The magnetization curve of the spin-1 XXZ bond-alternating chain with single-ion anisotropy and biquadratic exchange

Each cell n ∈ ℤ has spins aₙ and bₙ of length 1 (ħ = 1), and

H = H₀ − h Sᶻ_total, with H₀ = Σₙ [aˣₙbˣₙ + aʸₙbʸₙ + 2 aᶻₙbᶻₙ + 0.5 (bˣₙaˣₙ₊₁ + bʸₙaʸₙ₊₁) + bᶻₙaᶻₙ₊₁ − (aᶻₙ)² − (bᶻₙ)² − (aₙ·bₙ)²].

Bound M, the ground state's Sᶻ per cell, for h ≥ 0.

Bounds on energies, M and h are rounded outwards (lower ones down, upper ones up). Widths come from the printed bounds.

Let e(h) be the ground-state energy per cell. At h = 3.2, the translates of

K = aˣ₁bˣ₁ + aʸ₁bʸ₁ + 2 aᶻ₁bᶻ₁ + 0.5 (bˣ₁aˣ₂ + bʸ₁aʸ₂) + bᶻ₁aᶻ₂ − 1.25 (aᶻ₁)² + 0.25 (aᶻ₂)² − (bᶻ₁)² − (a₁·b₁)² − 3.25 aᶻ₁ + 0.05 aᶻ₂ − 3.2 bᶻ₁

add up to H. The lowest sectors of K begin at −8.527 for total Sᶻ = −1 (6 states), −8.574 for 0 (7), −8.6472 for 1 (6) and −7.806 for 2 (3). So e(3.2) ≥ −8.648.

Below, L ≤ e comes in the same way from clusters of up to seven spins, with optimized weights. These are separate certificates, which are not printed, and L(3.2) = −8.415 improves on the bound from K. A matrix-product state with ⟨H₀⟩ ≤ ε and magnetization m (both rounded safely) gives e ≤ U = ε − hm, rounded up. Reversing all spins shows that M ≥ 0 for h > 0. A ground state at h is a trial state at h′, so (h′ − h)M ≤ U(h) − L(h′), and the best h′ on each side gives the last column. A cluster certificate proves M = 2 for h > 4.693.

h | ε | m | U | L | proved M
0 | −8.4023 | 0 | −8.4023 | −8.4109 | within ±0.0040
0.4 | −8.4023 | 0 | −8.4023 | −8.411 | 0 to 0.0046
0.8 | −8.4023 | 0 | −8.4023 | −8.4111 | 0 to 0.0053
1.2 | −8.4023 | 0 | −8.4023 | −8.4114 | 0 to 0.0064
1.6 | −8.4023 | 0 | −8.4023 | −8.4117 | 0 to 0.0080
2 | −8.4023 | 0 | −8.4023 | −8.4121 | 0 to 0.011
2.4 | −8.4023 | 0 | −8.4023 | −8.413 | 0 to 0.016
2.8 | −8.4023 | 0 | −8.4023 | −8.414 | 0 to 0.032
3.2 | −8.4023 | 0 | −8.4023 | −8.415 | 0 to 0.22
3.6 | −6.987 | 0.4084 | −8.4572 | −8.49 | 0.10 to 0.64
4 | −5.7777 | 0.7277 | −8.6885 | −8.71 | 0.49 to 0.96
4.4 | −4.6691 | 1 | −9.0691 | −9.0713 | 0.89 to 1.33
4.8 | 0 | 2 | −9.6 | −9.6 | 2

The trial energy −8.4023 exceeds L(3.2) by at most 0.0127, so M ≤ 0.0127/(3.2 − h) below 3.2. For 0 < h ≤ 2.4, this keeps M within 0 to 0.016. The trial state at h = 0 has, averaged over n, ⟨aˣₙbˣₙ + aʸₙbʸₙ⟩ = −0.999, ⟨aᶻₙbᶻₙ⟩ = −0.843, ⟨bˣₙaˣₙ₊₁ + bʸₙaʸₙ₊₁⟩ = −0.073, ⟨bᶻₙaᶻₙ₊₁⟩ = −0.229, ⟨(aᶻₙ)²⟩ = 0.845, ⟨(bᶻₙ)²⟩ = 0.845 and ⟨(aₙ·bₙ)²⟩ = 3.764.

At h = 1.6, the rows 0 and 3.2 give (−8.4109 + 8.4023)/1.6 ≤ M ≤ (−8.4023 + 8.415)/1.6. That interval depends on the cluster (a run of sites in the order a₁, b₁, a₂, …) as follows. The row a₁b₁a₂ beats the −8.648 of K on the same cluster, because K has simple weights in place of the optimal ones.

best of up to three clusters of each length, by the sum of both L | L(0) | L(3.2) | M(1.6) | width, as a part of saturation | time
a₁b₁a₂ | −8.517 | −8.608 | 0 to 0.13 | 6.5% | 0.05 s
a₁…b₂ | −8.512 | −8.512 | 0 to 0.069 | 3.5% | 0.08 s
a₁…a₃ | −8.429 | −8.437 | 0 to 0.022 | 1.1% | 0.4 s
a₁…b₃ | −8.429 | −8.432 | 0 to 0.019 | 0.95% | 1 s
first table (up to 7 spins) | −8.4109 | −8.415 | 0 to 0.0080 | 0.40% | 4 s

The rounded table can't prove an exactly flat plateau, but it limits how wide one can be. A state of magnetization M has ⟨H₀⟩ ≥ L + hM for every row of the first table. To be a ground state it must lie at or below every trial energy, which is possible only between the fields listed here for chosen values of M.

M | ⟨H₀⟩ ≥ | lowest h | highest h
0 | −8.4109 | 0 | (−6.987 + 8.4109)/0.4084 ≤ 3.49
1 | −4.6713 | (−4.6713 + 5.7777)/(1 − 0.7277) ≥ 4.06 | (0 + 4.6713)/(2 − 1) ≤ 4.68